Classical Heisenberg spins on the NbO net, with J₁ and J₂

The infinite NbO net consists of the integer points (x, y, z) with one or two odd coordinates, with metric R² = x² + y² + z². Each site has a classical unit vector S in three dimensions, and H = Σ J Sᵢ·Sⱼ, counting each pair once, with couplings labelled by symmetry class.

class | R² | example | pairs per site
1 | 1 | (1,0,0) to (1,1,0) | 2
2 | 2 | (1,0,0) to (0,1,0) | 4

Bound the ground-state energy per site, E₀, for (J₁, J₂) = (3, 2), (−5, 1), (−5, 4) and (3, 1).

The Luttinger–Tisza method relaxes |S| = 1 on every site to ⟨|S|²⟩ = 1 on average. The energy is then a quadratic form in Fourier modes, so E₀ ≥ min λ(k), where λ is the lowest eigenvalue of Λ = ½ Σ J e^(ik·r), summed over the separations r from one sublattice to another. Here k·r = ux + vy + wz, and the sublattices are those of (0,0,1), (0,1,0) and (1,0,0). The nonzero upper entries are
Λ₁₂ = J₁ cos u + 2J₂ cos v cos w
Λ₁₃ = J₁ cos v + 2J₂ cos u cos w
Λ₂₃ = J₁ cos w + 2J₂ cos u cos v

Symmetric points of the zone, with some exact eigenvalues, are:
k₁ = (0°, 0°, 0°): −J₁ − 2J₂ (×2), 2J₁ + 4J₂
k₂ = (180°, 0°, 0°): J₁ − 2J₂ (×2), 4J₂ − 2J₁
k₃ = (90°, 90°, 0°): −J₁, 0, J₁
k₄ = (90°, 90°, 90°): 0 (×3)

For (3, 2), in terms of each class's mean C = ⟨Sᵢ·Sⱼ⟩, the energy per site is E = 6C₁ + 8C₂ ≥ −14. A squared sum of the spins a, b, c, … of a cluster is never negative, and averaging it over the cluster's symmetry images constrains these means. Brackets give the classes of its pairs.
On the equilateral triangle a (1,0,0), b (0,1,0), c (0,0,1) [all pairs in class 2], ⟨|a + b + c|²⟩ = 3 + 6C₂, so L₁ = 1 + 2C₂ ≥ 0.
On the right triangle a (1,0,0), b (0,1,0), c (1,1,0) [ac, bc in class 1; ab in 2], L₂ = ⟨|a + b + c|²⟩ = 3 + 4C₁ + 2C₂ ≥ 0. So E + 7 = (5/2)L₁ + (3/2)L₂ ≥ 0.
In floating point, λ = −7, −1, −3, 0 at the symmetric points. The least found is −7, at k₁.
Coplanar spins at azimuth k·r + φ on the site at r (one φ for each sublattice), with k = (0°, 0°, 0°), φ = (0°, −120°, 120°), all at polar angle 90° (as whenever none is given), have C = (−1/2, −1/2) and E = −7. So E₀ = −7. Relative to the size of the upper bound, the gaps were 100% (bonds) and 0 (squares). The lower bound used only ⟨|S|²⟩ = 1, so it holds for every mode. The uniform mode has eigenvalue 14, so at magnetization M, E ≥ −7 + 21M², and a field h ≥ 42, which adds −hM, saturates the spins.

For (−5, 1), E = −10C₁ + 4C₂ ≥ −14.
On the tetrahedron a (1,0,0), b (0,1,0), c (1,1,0), d (1,0,1) [ac, ad, bc in 1; ab, cd in 2; bd in a further class 3, with R² = 3], ⟨|2a + b − 2c − d|²⟩ = 10 − 16C₁ + 8C₂ − 2C₃, so 5 − 8C₁ + 4C₂ − C₃ ≥ 0. On the tetrahedron a (1,0,0), b (0,1,0), c (1,1,0), d (0,0,1) [ac, bc in 1; ab, ad, bd in 2; cd in 3], ⟨|3c + d − 2a − 2b|²⟩ = 18 − 24C₁ + 6C₃, so 3 − 4C₁ + C₃ ≥ 0. Adding these two cancels C₃ and leaves 8 − 12C₁ + 4C₂ ≥ 0, or L₃ = 2 − 3C₁ + C₂ ≥ 0. So E + 7 = (1/3)L₁ + (10/3)L₃ ≥ 0.
Here λ = −6, −7, −5, 0 at the symmetric points. The least found is −7, at k₂.
Coplanar spins with k = (180°, 0°, 0°), φ = (0°, 120°, 60°) have C = (1/2, −1/2) and E = −7. So E₀ = −7. The gaps were 100% (bonds) and 0 (squares).

For (−5, 4), E = −10C₁ + 16C₂ ≥ −26. Better, E + 13 = (19/3)L₁ + (10/3)L₃ ≥ 0.
Here λ = −3, −13, −5, 0 at the symmetric points. The least found is −13, at k₂.
Coplanar spins with k = (180°, 0°, 0°), φ = (0°, −120°, −60°) have C = (1/2, −1/2) and E = −13. So E₀ = −13. The gaps were 100% (bonds) and 0 (squares).

For (3, 1), E = 6C₁ + 4C₂ ≥ −10. Better, E + 5 = (1/2)L₁ + (3/2)L₂ ≥ 0.
Here λ = −5, −2, −3, 0 at the symmetric points. The least found is −5, at k₁.
Coplanar spins with k = (0°, 0°, 0°), φ = (0°, 120°, −120°) have C = (−1/2, −1/2) and E = −5. So E₀ = −5. The gaps were 100% (bonds) and 0 (squares).